Casimir bounds for spins 5/2 on a polyhedron of 14 triangles and 1 quadrilateral

All 10 sites have spin s = 5/2. H = Σ J Sᵢ·Sⱼ over 23 bonds:
J = 4 on 2–5, 4–5, 4–7, 5–6, 5–7, 6–7, 7–8
J = 2 on 1–3, 1–10, 2–3, 2–10, 3–8, 3–9, 8–10, 9–10
J = 1 on 1–2, 3–4, 3–5, 3–7, 5–10, 6–10, 7–10, 8–9
Bound E₀, the lowest of its 6.0×10⁷ energies, by splitting H into solvable pieces.

Bounds, including those in the coupled state's steps, are rounded outwards (lower ones down, upper ones up). Gaps, the slack and its shares come from the printed numbers.

If H is a sum of pieces, E₀ is at least the sum of their lowest eigenvalues. S(A) sums the spins on the sites A, so S(A)² = Σ s(s+1) + 2Σ Sᵢ·Sⱼ. Two such spins of sizes a and b, coupled to c (written a ⊗ b → c), have S(A)·S(B) = [c(c+1) − a(a+1) − b(b+1)]/2. Images are under the 4 symmetries generated by (1 9)(2 8)(5 7) and (3 10)(4 6).

Minimizing each bond, E₀ ≥ −8×(5/2)×(5/2 + 1) − 8×2×(5/2)×(5/2 + 1) − 7×4×(5/2)×(5/2 + 1) = −455. That would need S₃·S(1,2,4,5,7,8,9) = −7×8.75 = −61.25, below its minimum −46.25.

A star is a site with some of its neighbours. A linear program shares the couplings among stars:
  S₃·S(1,2,4,8,9) ≥ −(5/2)×(25/2 + 1) = −33.75; likewise S₁₀·S(1,2,6,8,9)
  0.5 S₃·S(1,2,8,9) ≥ −0.5×(5/2)×(10 + 1) = −13.75; likewise S₁₀·S(1,2,8,9)
  S₅·S(2,3,4,6) ≥ −(5/2)×(10 + 1) = −27.5; likewise S₅·S(2,4,6,10), S₇·S(3,4,6,8) and S₇·S(4,6,8,10)
  2 S₅·S(2,4,6,7) ≥ −2×(5/2)×(10 + 1) = −55; likewise S₇·S(4,5,6,8)
  0.5 S₁·S(2,3,10) ≥ −0.5×(5/2)×(15/2 + 1) = −10.625; likewise S₉·S(3,8,10)
  0.5 S₂·S(1,3,10) ≥ −0.5×(5/2)×(15/2 + 1) = −10.625; likewise S₈·S(3,9,10)
Pairs in several pieces get their full J: 2×0.5 = 1 on 1–2; 1 + 2×0.5 = 2 on 1–3, 2–3; 2 + 2×1 = 4 on 2–5, 4–5; 2×2 = 4 on 5–7 (and pairs equivalent by symmetry). So E₀ ≥ −2×33.75 − 2×13.75 − 4×27.5 − 2×55 − 2×10.625 − 2×10.625 = −357.5. No weights do better: ⟨Sᵢ·Sⱼ⟩ = −7.5 on 1–2, 4–5, 4–7, 5–6, 6–7, 8–9; −6.875 on 1–3, 1–10, 2–3, 2–10, 3–8, 3–9, 8–10, 9–10; −6.25 on 2–5, 3–4, 3–5, 3–7, 5–7, 5–10, 6–10, 7–8, 7–10 obeys all such inequalities at this energy. But it makes S(3,4,5,7)² = 35 + 2×(−4×6.25 − 2×7.5) = −45, below its minimum 0.

Adding triangles and tetrahedra:
  0.5 S₃·S(1,2,8,9) ≥ −0.5×(5/2)×(10 + 1) = −13.75; likewise S₁₀·S(1,2,8,9)
  S₃·S(1,4,9) ≥ −(5/2)×(15/2 + 1) = −21.25; likewise S₁₀·S(1,6,9)
  2 S₅·S(2,4,6) ≥ −2×(5/2)×(15/2 + 1) = −42.5; likewise S₇·S(4,6,8)
  0.25 S(1,2,3)² ≥ 0.25×(1/2)×(3/2) = 0.1875; likewise S(1,2,10)², S(3,8,9)² and S(8,9,10)²
  0.5 S(2,3,5)² ≥ 0.5×(1/2)×(3/2) = 0.375; likewise S(2,5,10)², S(3,7,8)² and S(7,8,10)²
  S(4,5,7)² ≥ (1/2)×(3/2) = 0.75; likewise S(5,6,7)²
Pairs in several pieces get their full J: 2×0.5 = 1 on 1–2; 1 + 2×0.5 = 2 on 1–3, 2–3; 2 + 2×1 = 4 on 2–5; 2×2 = 4 on 4–5, 5–7 (and pairs equivalent by symmetry). Subtract the squares' s(s+1) terms, 15×8.75 = 131.25. So E₀ ≥ −2×13.75 − 2×21.25 − 2×42.5 + 4×0.1875 + 4×0.375 + 2×0.75 − 131.25 = −282.5. Bicliques such as S(3,10)·S(1,2,5,7,8,9) gain nothing.

S(A)², S(B)² and S(A)·S(B) commute, so mixed pieces are solvable too, bonded or not:
  2 S₂·S(1,3,5,10) + 0.5 S(1,3,5,10)² is least at 5/2 ⊗ 5 → 5/2: 2×(−15) + 0.5×30 = −15 [2 images]
  2 S₅·S(2,4,6,7) + 0.5 S(2,4,6,7)² is least at 5/2 ⊗ 5 → 5/2: 2×(−15) + 0.5×30 = −15 [2 images]
  −S₂·S(4,6,7) + 0.5 S(4,6,7)² is least at 5/2 ⊗ 5/2 → 5: −6.25 + 0.5×8.75 = −1.875 [2 images]
  −S₁·S₂ ≥ −(5/2)×(5/2) = −6.25; likewise S₈·S₉
  S₁·S₃ ≥ −(5/2)×(5/2 + 1) = −8.75; likewise S₁·S₁₀, S₃·S₉ and S₉·S₁₀
  −S₁·S₅ ≥ −(5/2)×(5/2) = −6.25; likewise S₇·S₉
  S₃·S₄ ≥ −(5/2)×(5/2 + 1) = −8.75; likewise S₆·S₁₀
  −2 S₃·S₁₀ ≥ −2×(5/2)×(5/2) = −12.5
  −4 S₄·S₆ ≥ −4×(5/2)×(5/2) = −25
Pairs in several pieces get their full J: 2 − 1 = 1 on 1–2; 2×1 = 2 on 1–3; 1 − 1 = 0 on 1–5, 2–4, 2–7; 2×2 = 4 on 2–5, 5–7; 2×1 − 2 = 0 on 3–10; 2 + 2×1 = 4 on 4–5; 4×1 − 4 = 0 on 4–6 (and pairs equivalent by symmetry). Subtract the squares' s(s+1) terms, 11×8.75 = 96.25. So E₀ ≥ −2×15 − 2×15 − 2×1.875 − 2×6.25 − 4×8.75 − 2×6.25 − 2×8.75 − 12.5 − 25 − 96.25 = −275.

Any state's mean energy bounds E₀ from above. A collinear state with 3, 5, 7, 10 down frustrates 1–2, 3–5, 3–7, 5–7, 5–10, 7–10, 8–9 and gives −6×25 − 8×12.5 − 2×6.25 + 6×6.25 + 25 = −200. In a coupled state Sᵢ acts as gᵢS(A) (projection theorem), with g = 1 at first. Joining A to B adds the energy K times the product S(A)·S(B), where K = Σ J gᵢgⱼ over the bonds between them:
  Align S(1,9) to 5: g = 1/2.
  Align S(2,4,6) to 15/2: g = 1/3.
  Align S(3,10) to 5: g = 1/2.
  S(2,4,6) with S₅, 15/2 ⊗ 5/2 → 5: product (30 − 63.75 − 8.75)/2 = −21.25, K = 3×4×(1/3) = 4, energy −85; g scales by (63.75 − 21.25)/30 = 17/12 and −5/12.
  S(2,4,5,6) with S₈, 5 ⊗ 5/2 → 15/2: product (63.75 − 30 − 8.75)/2 = 12.5, K = 0, energy 0; g scales by (30 + 12.5)/63.75 = 2/3 and 1/3.
  S(2,4,5,6,8) with S₇, 15/2 ⊗ 5/2 → 5: product (30 − 63.75 − 8.75)/2 = −21.25, K = 2×4×(17/54) + 4×(−5/18) + 4×(1/3) = 74/27, energy −3145/54; g scales by (63.75 − 21.25)/30 = 17/12 and −5/12.
  S(1,9) with S(2,4…8), 5 ⊗ 5 → 10: product (110 − 30 − 30)/2 = 25, K = 1×(289/648)×(1/2) + 1×(17/36)×(1/2) = 595/1296, energy < 11.48; g scales by 1/2 and 1/2.
  S(1,2,4…9) with S(3,10), 10 ⊗ 5 → 5: product (30 − 110 − 30)/2 = −55, K = 4×2×(1/4)×(1/2) + 2×2×(289/1296)×(1/2) + 2×1×(289/1296)×(1/2) + 2×1×(−85/432)×(1/2) + 2×1×(−5/24)×(1/2) + 2×2×(17/72)×(1/2) = 125/72, energy −6875/72.
So E₀ ≤ −85 − 3145/54 + 11.48 − 6875/72 < −227.24, with S = 5.

method | certified E₀ | relative gap to −231.68
23 bonds | ≥ −455.00 | 96.4%
+ 392 stars | ≥ −357.50 | 54%
+ 18 triangles and tetrahedra | ≥ −282.50 | 22%
+ 91 bicliques | ≥ −282.50 | 22%
18 pieces as above | ≥ −275.00 | 19%
best mixed pieces found (0.3 s) | ≥ −236.27 | 2.0%
SDP, ⟨O†O⟩ ≥ 0 for O linear in the spins (19 moments, <0.1 s) | ≥ −280.17 | 21%
SDP, O quadratic (344 moments, 0.2 s) | ≥ −232.17 | 0.21%
collinear | ≤ −200.00 | 14%
coupled | ≤ −227.24 | 1.9%
matrix-product state (80 multiplets kept, S = 5, 2 s) | ≤ −231.68 | 0

Uncertified ⟨Sᵢ·Sⱼ⟩, averaged over images, in the matrix-product state (coupled state in brackets): 5.38 (5.74) on 1–2, −6.99 (−6.88) on 1–3, −6.09 (−6.31) on 2–3, −7.24 (−7.08) on 2–5, −5.55 (−6.13) on 3–4, 4.85 (5.57) on 3–5, −6.73 (−6.89) on 4–5, 4.88 (5.90) on 5–7. The last split's slack, −231.68 + 275 = 43.32, divides among its pieces by how far their means in that state (from unrounded correlations) exceed their minima:
piece | mean | minimum | share with images
−S₁·S₅ | 4.2 | −6.25 | 48%
S₁·S₃ | −7.0 | −8.75 | 16%
S₃·S₄ | −5.55 | −8.75 | 15%
2 S₂·S(1,3,5,10) + 0.5 S(1,3,5,10)² | −12.9 | −15 | 10%
−S₁·S₂ | −5.38 | −6.25 | 4%
−S₂·S(4,6,7) + 0.5 S(4,6,7)² | −1.14 | −1.875 | 3%
2 S₅·S(2,4,6,7) + 0.5 S(2,4,6,7)² | −14.32 | −15 | 3%
−4 S₄·S₆ | −24.93 | −25 | <0.5%
−2 S₃·S₁₀ | −12.47 | −12.5 | <0.5%
Rounding makes the shares total 99%.